Bottom of the lowest band, from local energies, in a tetragonal lattice with space group P4₂22

A particle in the infinite continuum has H = −∇² + V, where

V = −0.1 C₁ − 0.2 C₂ − 0.2 C₃
C₁ = cos x + cos y
C₂ = cos x cos z − cos y cos z
C₃ = sin x sin y sin z

The coordinates are the phases bᵢ·r of the cell's reciprocal basis, so ∇² = ∂x² + ∂y² + 0.75∂z², with energies in units of ħ²b₁²/2m. Reciprocal vectors G = (h, j, l) have integer entries, and |G|² = h² + j² + 0.75l². Bound the least energy E₀, which is measured from V's mean.

Bounds are rounded outwards (lower ones down, upper ones up). Percentages come from the printed numbers.

Term by term V ≥ −(0.1×2 + 0.2×2 + 0.2×1) = −0.8, and subdividing the cell proves V ≥ v = −0.401. To improve on E₀ ≥ −0.401, write H = (∇ + ∇S)†·(∇ + ∇S) + ε, with S real and periodic. Here ε = V + ∇²S − |∇S|² is the local energy of exp(−S). The first term is nonnegative and annihilates exp(−S), so min ε ≤ E₀ ≤ max ε (Barta).

Build S from C₁, C₂ and C₃. Each symmetrized wave C below has −∇²C = tC, so its coefficient in ∇Cᵢ·∇Cⱼ is that in CᵢCⱼ times (tᵢ + tⱼ − t)/2.

wave | t | size at most
C₁ | 1 | 2
C₂ | 1.75 | 2
C₃ | 2.75 | 1
C₄ = cos x cos y | 2 | 1
C₅ = cos 2z | 3 | 1
C₆ = cos 2x + cos 2y | 4 | 2
C₇ = cos 2x cos z − cos 2y cos z | 4.75 | 2
C₈ = cos x cos y cos 2z | 5 | 1
C₉ = sin 2x sin y sin z + sin x sin 2y sin z | 5.75 | 2
C₁₀ = cos 2x cos 2z + cos 2y cos 2z | 7 | 2
C₁₁ = cos 2x cos 2y | 8 | 1
C₁₂ = sin 2x sin y sin 2z − sin x sin 2y sin 2z | 8 | 2
C₁₃ = cos 2x cos 2y cos 2z | 11 | 1

C₁² = 1 + 2 C₄ + (1/2) C₆, so |∇C₁|² = 1 − (1/2) C₆
C₁C₂ = (1/2) C₇, so ∇C₁·∇C₂ = −(1/2) C₇
C₁C₃ = (1/2) C₉, so ∇C₁·∇C₃ = −(1/2) C₉
C₂² = 1/2 − C₄ + (1/2) C₅ + (1/4) C₆ − C₈ + (1/4) C₁₀, so |∇C₂|² = 7/8 − (3/4) C₄ + (1/8) C₅ − (1/16) C₆ + (3/4) C₈ − (7/16) C₁₀
C₂C₃ = (1/4) C₁₂, so ∇C₂·∇C₃ = −(7/16) C₁₂
C₃² = 1/8 − (1/8) C₅ − (1/8) C₆ + (1/8) C₁₀ + (1/8) C₁₁ − (1/8) C₁₃, so |∇C₃|² = 11/32 − (5/32) C₅ − (3/32) C₆ − (3/32) C₁₀ − (5/32) C₁₁ + (11/32) C₁₃

For S = s₁C₁ + s₂C₂ + s₃C₃, ε has mean −s₁² − 0.875 s₂² − 0.34375 s₃², and its terms include C₁ times −0.1 − s₁, C₂ times −0.2 − 1.75 s₂ and C₃ times −0.2 − 2.75 s₃.

The coefficients −0.1, −4/35 and −4/55 would make ∇²S cancel V. Tuned for a term-by-term estimate, S = −0.1 C₁ − 0.11 C₂ − 0.073 C₃ gives
ε = −0.02241934375 − 0.0075 C₂ + 0.00075 C₃ + 0.009075 C₄ − 0.00067984375 C₅ + 0.00625584375 C₆ + 0.011 C₇ − 0.009075 C₈ + 0.0073 C₉ + 0.00579334375 C₁₀ + 0.00083265625 C₁₁ + 0.00702625 C₁₂ − 0.00183184375 C₁₃.
The waves add up to at most 0.11200 in size, so E₀ ≥ −0.1345.

Tuned for the true minimum, S = −0.089 C₁ − 0.11 C₂ − 0.069 C₃ gives
ε = −0.02014509375 − 0.011 C₁ − 0.0075 C₂ − 0.01025 C₃ + 0.009075 C₄ − 0.00076859375 C₅ + 0.00516309375 C₆ + 0.00979 C₇ − 0.009075 C₈ + 0.006141 C₉ + 0.00574009375 C₁₀ + 0.00074390625 C₁₁ + 0.00664125 C₁₂ − 0.00163659375 C₁₃.
At (π/2, π/2, 0), ε ≈ −0.0436, and subdivision proves −0.0474 ≤ ε ≤ 0.023 everywhere.

Since min ε is concave in S, it can be maximized numerically, and then proved by subdivision. The listed waves join S in order of their terms' sizes in the last ε above. The shortfall is measured from the upper end of −0.0229470 ≤ E₀ ≤ −0.0229469, which Ritz's method and a Schur complement give in 578 fully symmetric functions (the ground state is positive, so it has that symmetry).

waves in S | rounded coefficients of C₁, C₂, C₃ | E₀ ≥ | relative shortfall | time
C₁, C₂ and C₃ | −0.088, −0.11, −0.069 | −0.0457 | 99% | 0.2 s
+ C₇, C₁₂ | −0.088, −0.11, −0.069 | −0.0456 | 99% (little gain) | 0.5 s
+ C₆, C₉, C₁₀ | −0.096, −0.11, −0.072 | −0.0314 | 37% | 1.2 s
+ C₄, C₅, C₈, C₁₁, C₁₃ | −0.098, −0.11, −0.072 | −0.0246 | 7.2% | 0.5 s
+ 13 more from the previous row's ε | −0.098, −0.11, −0.073 | −0.02368 | 3.2% | 0.8 s

Second-order perturbation theory gives −0.1²×1/1 − 0.2²×(1/2)/1.75 − 0.2²×(1/8)/2.75 ≈ −0.02325, which is provably too low, by about 1.3% of |E₀|.

Scale V by λ, and compare the first row's bound and relative shortfall with those of the Schur complement on the 5 functions of least t, which lowers λV among the rest to a floor proved afresh for each λ. Barta's bounds use the unrounded coefficients.

λ | E₀ at most | floor of λV | rounded coefficients in S | Barta | Schur
0.25 | −0.0014517158 | −0.101 | −0.025, −0.028, −0.018 | −0.00312 (115%) | −0.0014517243 (0.00059%)
1 | −0.0229469 | −0.401 | −0.088, −0.11, −0.069 | −0.0457 (99%) | −0.0229556 (0.038%)
4 | −0.3180 | −1.61 | −0.21, −0.34, −0.21 | −0.470 (48%) | −0.3256 (2.4%)
16 | −2.90 | −6.41 | −0.30, −0.88, −0.44 | −3.52 (21%) | −4.59 (58%)

Barta's bound is the higher only at λ = 16.